The monomer–dimer gas on the stacked triangular lattice with two types of bond

The infinite stacked triangular lattice has a site at each integer (r₁,r₂,r₃). Sites that differ by (1,0,0) or (0,1,0) share a bond of type 1, and those that differ by (0,0,1) or (1,−1,0) share a bond of type 2. Dimers cover bonds, no two sharing a site, with activity z on type 1 and 2z on type 2, where z = 1. Bound the pressure p = lim (ln Z)/N per site.

Bounds are rounded outwards (lower ones down, upper ones up), and the gaps between them come from the printed numbers.

By Heilmann–Lieb the matching polynomial's roots are real, with squares x ≤ 4×11 = 44, as a path continues along bonds of total weight at most 11. So p is the mean of g(x) = ½ ln(1 + x), whose derivatives alternate in sign. By Godsil, ⟨xᵏ⟩ counts closed walks of length 2k on the tree of self-avoiding paths, each outward step weighted by its activity over z.

From any site, the paths of 1, 2, … steps weigh 12, 124, 1260, 12548, 124220, and the closed walks of 2, 4, … steps 12, 12² + 4×11 + 4×2×10 = 268, 12³ + 2×12×124 + 4×11² + 4×2×10² + 1260 = 7248, then 215524 and 6783032.
With two rings of 3 bonds per cell, of total weight 4, the mean first departs from that on the tree of all non-reversing paths at k = 3: 7272 − 6×4 = 7248.

For k = 0, 1, …, the moments mₖ = ⟨xᵏ⟩ begin 1, 12, 268, 7248, 215524, 6783032, 221694976, 7443607904. The means of (44 − x)xᵏ begin 32, 260, 4544, 103388, 2700024, 76758432.

A Gauss, Radau or Lobatto rule replaces the spectrum by a few weighted nodes with the same moments up to order K, fixing none, one or both ends of x's range as nodes. The others are the roots of a polynomial that is orthogonal under the weight which vanishes at those ends. The rule integrates a Hermite interpolant of g, whose remainder has one sign, so rules with a node at 0 give lower bounds and the others upper bounds.
K = 1: Lobatto gives (8/11) g(0) + (3/11) g(44), so p ≥ 0.519.
   Gauss gives g(12), so p ≤ 1.283.
K = 2: Radau gives (31/67) g(0) + (36/67) g(67/3), so p ≥ 0.846.
   Radau gives (256/287) g(65/8) + (31/287) g(44) ≈ 0.986 + 0.206, so p ≤ 1.192.
K = 3: Lobatto gives 0.3892 g(0) + 0.5609 g(1136/65) + 0.049937 g(44) ≈ 0 + 0.8179 + 0.0950, so p ≥ 0.912.
   Gauss, from the roots of 31x² − 1008x + 3788, gives 0.6786 g(4.336) + 0.3214 g(28.18) ≈ 0.5681 + 0.5421, so p ≤ 1.111.
K = 4: Radau, from the roots of 947x² − 40239x + 326683, gives 0.2988 g(0) + 0.49105 g(10.930) + 0.21016 g(31.561) ≈ 0 + 0.6087 + 0.3660, so p ≥ 0.974.
   Radau, from the roots of 1621x² − 44312x + 129853, gives 0.6046 g(3.338) + 0.3707 g(24.00) + 0.02468 g(44) ≈ 0.444 + 0.597 + 0.047, so p ≤ 1.088.
K = 5: Lobatto, from the roots of 389559x² − 14513198x + 98739407, gives 0.2662 g(0) + 0.46346 g(8.957) + 0.25776 g(28.30) + 0.012603 g(44) ≈ 0 + 0.5326 + 0.4353 + 0.0240, so p ≥ 0.991.
   Gauss, from the roots of 97611x³ − 5120306x² + 65301411x − 118859452, gives 0.4929 g(2.176) + 0.3605 g(16.63) + 0.1466 g(33.65) ≈ 0.285 + 0.517 + 0.260, so p ≤ 1.062.

Gaps are relative to the last row's midpoint, p ≈ 1.03.
K | p ≥ | p ≤ | gap/p
6 | 1.010 | 1.054 | 4.3%
7 | 1.016 | 1.045 | 2.8%
8 | 1.023 | 1.042 | 1.8%
9 | 1.025 | 1.038 | 1.3%
These rules and 9 exact moments took 1 s. The Mayer series begins 6 − 67 + 1208 − 53881/2 ≈ −25794, with growing terms. At K = 8, knowing only x ≤ 88 gives p ≤ 1.043, and having no ceiling p ≤ 1.045, which multiply the gap by 1.1 and 1.2.

The covered share of the sites is ρ = ⟨zx/(1 + zx)⟩. Its derivatives in x alternate too, and the rules without the top node are Padé approximants. These are the first few.
ρ ≤ 12z/(1 + 12z) ≤ 0.9231
ρ ≥ 36z/(3 + 67z) ≥ 0.5142
ρ ≤ (372z + 3788z²)/(31 + 1008z + 3788z²) ≤ 0.8619
ρ ≥ (11364z + 229072z²)/(947 + 40239z + 326683z²) ≥ 0.6535
ρ ≤ (1171332z + 35283924z² + 118859452z³)/(97611 + 5120306z + 65301411z² + 118859452z³) ≤ 0.8202
K = 9 gives 0.740 ≤ ρ ≤ 0.780. The Bethe approximation, which ignores rings, gives p ≈ 1.0322, and that is not excluded by the bounds.